H in a magnetic field of 1.5 and in a cavity of radius 5, m = −1, odd in z: a lower bound from the local energy, built term by term

An electron moves at distance r from a charge 1 fixed at the origin, and at distance ρ from the z axis. A magnetic field of strength 1.5 is parallel to z. In the symmetric gauge, and with spin left out, it adds 1.5²/8 times the squared distance from the axis, and 1.5/2 times the angular momentum about it. A hard wall confines it to r ≤ 5. E is the lowest level with angular momentum −1 about the z axis that is odd in z. In atomic units
  H = −∇²/2 + V, with V = −1/r − 3/4 + 9ρ²/32.
A large variational calculation gives E ≈ 0.58048 (computed). The task is to prove a lower bound without a basis set.

The configurations are 0 ≤ ρ ≤ r ≤ 5. The lowest state is unique and has no nodes beyond those that its symmetry forces, so it is χ times a function of r and ρ, where χ = (x − iy)z. As ∇²χ = 0, ∇²(χf) = χΔf, where Δf = ∇²f + 2∇χ·∇f/χ. Then
  |∇r|² = 1, |∇ρ|² = 1, ∇r·∇ρ = ρ/r, Δr = 6/r, Δρ = 3/ρ.

The local energy of φ = χ exp(−S) is
  W = Hφ/φ = V + ΔS/2 − |∇S|²/2.
For any state ψ of this form, integration by parts gives ⟨ψ|H − W|ψ⟩ = ∫|∇ψ − ψ∇φ/φ|²/2 ≥ 0, so E ≥ inf W (Barta's inequality). Here S must be finite inside the region. It may have cusps, but no kink across a surface, which would add a delta function to W. W is concave in the coefficients of S, so optimizing them is a convex problem with one constraint for each configuration, and only a few constraints are active. Adding a multiple of f to S changes W at the rate Δf/2 − ∇S·∇f. It can raise the best bound by at most its coefficient times the sum of these rates, weighted by the active constraints' Lagrange multipliers. Limits are for ε → 0⁺. Where W diverges, the constraint is that its leading coefficient is not negative, and the rates are those of that coefficient. The rates use the printed coefficients. Multipliers and optimized values are only computed. The multipliers add up to 1, apart from those where W diverges, and negligible ones are left out. “Proved” means that W ≥ the bound, with its denominators cleared, was verified rigorously for all configurations by Bernstein subdivision. Proved bounds are rounded down, and the gaps and their percentages come from the bounds and E as printed.

Start with S = αr + β ln(25 − r²), for which
  W = (3α − 1)/r − 3/4 + 9ρ²/32 − 7β/(25 − r²) − 2βr²/(25 − r²)² − (α − 2βr/(25 − r²))²/2.
With β = −1 and α = 0.5, E ≥ −0.47 is proved, which leaves a gap of 1.1 to the computed E.
At the optimum, the active constraints are:
  (1) r = 3.2, ρ = 0 (along the axis): multiplier 1
  (2) r = 5 − ε, ρ = 0 (at the wall, along the axis): ε²W → −β²/2 − β/2, multiplier 0.33
Constraint (1) lies on ρ = 0, where
  W = (3α − 1)/r − 3/4 − 7β/(25 − r²) − 2βr²/(25 − r²)² − (α − 2βr/(25 − r²))²/2.

Each new term comes from a scan of simple ones, with constants sized from the variational wave function. Every candidate in turn is added, with all the coefficients roughly optimized, and one is picked by how much of the gap it closes, with a penalty for a long Δf. The other candidates shown are sampled afterwards, favouring those that gain, but leaving out any that beat it or nearly tie. Pairs of the candidates shown are tried too, though some may be skipped. A pair is kept only if it looks clearly better than those tried that include the term picked and have no tiny coefficient. The search also tries dropping a term that it added earlier, or changing any constant in it. These tries are reported only when they are adopted.

Round 1. About 60 candidates are tried for a term γf, including these:
  f = ρ, Δf = 3/ρ.
  f = ρ², Δf = 8.
  f = ρ⁴/r², Δf = 24ρ²/r² − 22ρ⁴/r⁴.
  f = ρ²/(r(10 + r)), Δf = 8/(r(10 + r)) − 8ρ²/(r³(10 + r)) − 8ρ²/(r²(10 + r)²) + 2ρ²/(r(10 + r)³).
  f = rρ²/(1 + r), Δf = 8r/(1 + r) + 10ρ²/(r(1 + r)) − 12ρ²/(1 + r)² + 2rρ²/(1 + r)³.
  f = ρ²/r, Δf = 8/r − 8ρ²/r³.
With all the coefficients optimized again:
  f | rates at (1), (2) | weighted sum | best γ | bound
  ρ | +∞, +∞ | +∞ | 0.70 | 0.32
  ρ² | 4, 0 | 4 | 0.27 | 0.47
  ρ⁴/r² | 0, 0 | 0 | no gain (meaning under about 1% of what is left to gain)
  ρ²/(r(10 + r)) | 0.095, 0 | 0.095 | 5.6 | −0.13
  rρ²/(1 + r) | 3.0, 0 | 3 | 0.36 | 0.42
  ρ²/r | 1.3, 0 | 1.3 | 0.52 | −0.03
Keep ρ², so that S = αr + β ln(25 − r²) + γρ².
With γ = 0.267, β = −0.37 and α = 0.53, E ≥ 0.473 is proved, which leaves a gap of 0.11.
At the optimum, the active constraints are:
  (1) r = 1.9, ρ = 1.9 (perpendicular to the axis): multiplier 0.5
  (2) r = 3.3, ρ = 0 (along the axis): multiplier 0.48
  (3) r = 4.73, ρ = 4.73 (perpendicular to the axis): multiplier 0.02
Constraint (1) lies on r = ρ, where
  W = (3α − 1)/ρ + 4γ − 3/4 + 9ρ²/32 − 7β/(25 − ρ²) − 2βρ²/(25 − ρ²)² − (α + 2γρ − 2βρ/(25 − ρ²))²/2.

Round 2. About 60 candidates are tried for a term δf, including these:
  f = r/(10 + ρ²), Δf = 6/(r(10 + ρ²)) − 8r/(10 + ρ²)² − 4ρ²/(r(10 + ρ²)²) + 8rρ²/(10 + ρ²)³.
  f = ρ⁴/r³, Δf = 24ρ²/r³ − 30ρ⁴/r⁵.
  f = ln(3 + r), Δf = 6/(r(3 + r)) − 1/(3 + r)².
  f = ρ⁴/r².
  f = ρ⁴/r, Δf = 24ρ²/r − 12ρ⁴/r³.
  f = ρ³/r², Δf = 15ρ/r² − 18ρ³/r⁴.
With all the coefficients optimized again:
  f | rates at (1), (2), (3) | weighted sum | best δ | bound
  r/(10 + ρ²) | 0.0098, −0.11, 0.057 | −0.047 | −3.4 | 0.529
  ρ⁴/r³ | −3.2, 0, −5.0 | −1.7 | −0.031 | 0.506
  ln(3 + r) | −0.027, 0.020, −0.49 | −0.014 | −1.5 | 0.493
  ρ⁴/r² | −5.1, 0, −41 | −3.4 | −0.013 | 0.511
  ρ⁴/r | −6.0, 0, −270 | −8.4 | −0.0073 | 0.520
  ρ³/r² | −2.4, 0, −4.7 | −1.3 | −0.036 | 0.508
Keep r/(10 + ρ²), so that S = αr + β ln(25 − r²) + γρ² + δr/(10 + ρ²).
With δ = −3.4, γ = 0.21, β = −0.5 and α = 0.775, E ≥ 0.527 is proved, which leaves a gap of 0.053.
At the optimum, the active constraints are:
  (1) r = 2.37, ρ = 1.38 (at 36° to the axis): multiplier 0.68
  (2) r = 3.35, ρ = 1.72 (at 31° to the axis): multiplier 0.31
  (3) r = 4.77, ρ = 4.77 (perpendicular to the axis): multiplier 0.01

Round 3. About 60 candidates are tried for a term ηf, including these:
  f = ρ⁴/(10 + r)², Δf = 24ρ²/(10 + r)² − 28ρ⁴/(r(10 + r)³) + 6ρ⁴/(10 + r)⁴.
  f = ρ²/r.
  f = ρ³/r².
  f = ρ⁴, Δf = 24ρ².
  f = r², Δf = 14.
  f = ρ³/r, Δf = 15ρ/r − 10ρ³/r³.
With all the coefficients optimized again:
  f | rates at (1), (2), (3) | weighted sum | best η | bound
  ρ⁴/(10 + r)² | 0.067, 0.040, −7.4 | −0.016 | −0.23 | 0.531
  ρ²/r | 0.196, −0.172, −4.94 | 0.031 | no gain
  ρ³/r² | 0.39, 0.061, −5.3 | 0.23 | 0.0091 | 0.530
  ρ⁴ | 11, 8.1, −1900 | −9.0 | −0.0011 | 0.536
  r² | 2.1, −1.4, −40 | 0.59 | 0.020 | 0.537
  ρ³/r | 1.2, 0.18, −45 | 0.42 | 0.0077 | 0.530
Some of their pairs, including the one that looked best, as ηf + ζg:
  f | g | best η, ζ | bound
  ρ³/r² | ρ⁴ | 0.0047, −0.0010 | 0.537
  ρ⁴/(10 + r)² | ρ⁴ | 0.95, −0.0050 | 0.549
  ρ⁴ | r² | −0.00096, 0.014 | 0.542
  ρ²/r | ρ⁴ | −0.10, −0.0024 | 0.539
Keep ρ⁴/(10 + r)² and ρ⁴, so that S = αr + β ln(25 − r²) + γρ² + δr/(10 + ρ²) + ηρ⁴/(10 + r)² + ζρ⁴.
With ζ = −0.005, η = 0.95, δ = −2.4, γ = 0.214, β = −0.73 and α = 0.684, E ≥ 0.547 is proved, which leaves a gap of 0.033.
At the optimum, the active constraints are:
  (1) r = 2.96, ρ = 1.47 (at 30° to the axis): multiplier 0.53
  (2) r = 1.9, ρ = 1.9 (perpendicular to the axis): multiplier 0.25
  (3) r = 1.84, ρ = 0.02 (at 1° to the axis): multiplier 0.16
  (4) r = 4.58, ρ = 2.92 (at 40° to the axis): multiplier 0.03
  (5) r = 4, ρ = 2 (at 30° to the axis): multiplier 0.03

Round 4. About 45 candidates are tried for a term κf, including these:
  f = ρ³/r².
  f = ρ⁴/r³.
  f = ρ⁴/(3 + r)³, Δf = 24ρ²/(3 + r)³ − 42ρ⁴/(r(3 + r)⁴) + 12ρ⁴/(3 + r)⁵.
  f = ln(3 + r).
With all the coefficients optimized again:
  f | rates at (1), (2), (3), (4), (5) | weighted sum | best κ | bound
  ρ³/r² | 0.31, −2.4, 0.044, −1.3, −0.14 | −0.47 | −0.030 | 0.552
  ρ⁴/r³ | 0.34, −3.2, 0.00077, −0.83, 0.018 | −0.64 | −0.032 | 0.555
  ρ⁴/(3 + r)³ | 0.0435, −0.115, 0.0000423, −0.280, −0.00721 | −0.014 | −2.4 | 0.561
  ln(3 + r) | −0.035, −0.020, 0.20, −0.33, −0.14 | −0.0057 | −0.93 | 0.552
Keep ρ⁴/(3 + r)³, so that S = αr + β ln(25 − r²) + γρ² + δr/(10 + ρ²) + ηρ⁴/(10 + r)² + ζρ⁴ + κρ⁴/(3 + r)³.
With κ = −2.4, ζ = −0.03, η = 6.9, δ = −0.7, γ = 0.248, β = −0.93 and α = 0.497, E ≥ 0.5603 is proved, which leaves a gap of 0.020.
At the optimum, the active constraints are:
  (1) r = 2.3, ρ = 1.3 (at 34° to the axis): multiplier 0.83
  (2) r = 2.6, ρ = 2.6 (perpendicular to the axis): multiplier 0.11
  (3) r = 4.46, ρ = 2.25 (at 30° to the axis): multiplier 0.06

Round 5. The term r/(10 + ρ²) now adds little, as the others alone can reach 0.5606.
Drop it, so that S = αr + β ln(25 − r²) + γρ² + ηρ⁴/(10 + r)² + ζρ⁴ + κρ⁴/(3 + r)³.
With κ = −3, ζ = −0.034, η = 7.98, γ = 0.26, β = −0.95 and α = 0.447, E ≥ 0.5603 is proved, which leaves a gap of 0.020.
At the optimum, the active constraints are:
  (1) r = 2.36, ρ = 1.34 (at 35° to the axis): multiplier 0.88
  (2) r = 2.7, ρ = 2.7 (perpendicular to the axis): multiplier 0.1
  (3) r = 4.65, ρ = 2.44 (at 32° to the axis): multiplier 0.02

Round 6. About 50 candidates are tried for a term δf, including these:
  f = ln(20 + r²), Δf = 14/(20 + r²) − 4r²/(20 + r²)².
  f = rρ², Δf = 8r + 10ρ²/r.
  f = ρ⁴/r².
  f = ρ.
  f = r/(10 + ρ²).
With all the coefficients optimized again:
  f | rates at (1), (2), (3) | weighted sum | best δ | bound
  ln(20 + r²) | 0.058, −0.18, −0.65 | 0.020 | 0.52 | 0.5677
  rρ² | 4.5, −22, −56 | 0.64 | 0.0045 | 0.5616
  ρ⁴/r² | 1.40, −10.5, −2.09 | 0.14 | 0.025 | 0.5629
  ρ | 0.045, −1.6, −2.0 | −0.16 | no gain
  r/(10 + ρ²) | −0.0030, 0.0061, −0.0029 | −0.0021 | −0.69 | 0.5613
Keep ln(20 + r²), so that S = αr + β ln(25 − r²) + γρ² + ηρ⁴/(10 + r)² + ζρ⁴ + κρ⁴/(3 + r)³ + δ ln(20 + r²).
With δ = 0.5, κ = −2, ζ = −0.024, η = 5.53, γ = 0.262, β = −0.894 and α = 0.3536, E ≥ 0.5673 is proved, which leaves a gap of 0.013.
The search went further, but those steps are left out, as each gained little or was not proved.

In all, S = 0.3536r − 0.894 ln(25 − r²) + 0.262ρ² + 5.53ρ⁴/(10 + r)² − 0.024ρ⁴ − 2ρ⁴/(3 + r)³ + 0.5 ln(20 + r²)
gives E ≥ 0.5673. The gap is 1.3% of the first one. Optimized, all the terms give 0.5677, and leaving out one that was added earlier would give:
  without ρ²: −0.45
  without ρ⁴/(10 + r)²: 0.534
  without ρ⁴: 0.530
  without ρ⁴/(3 + r)³: 0.532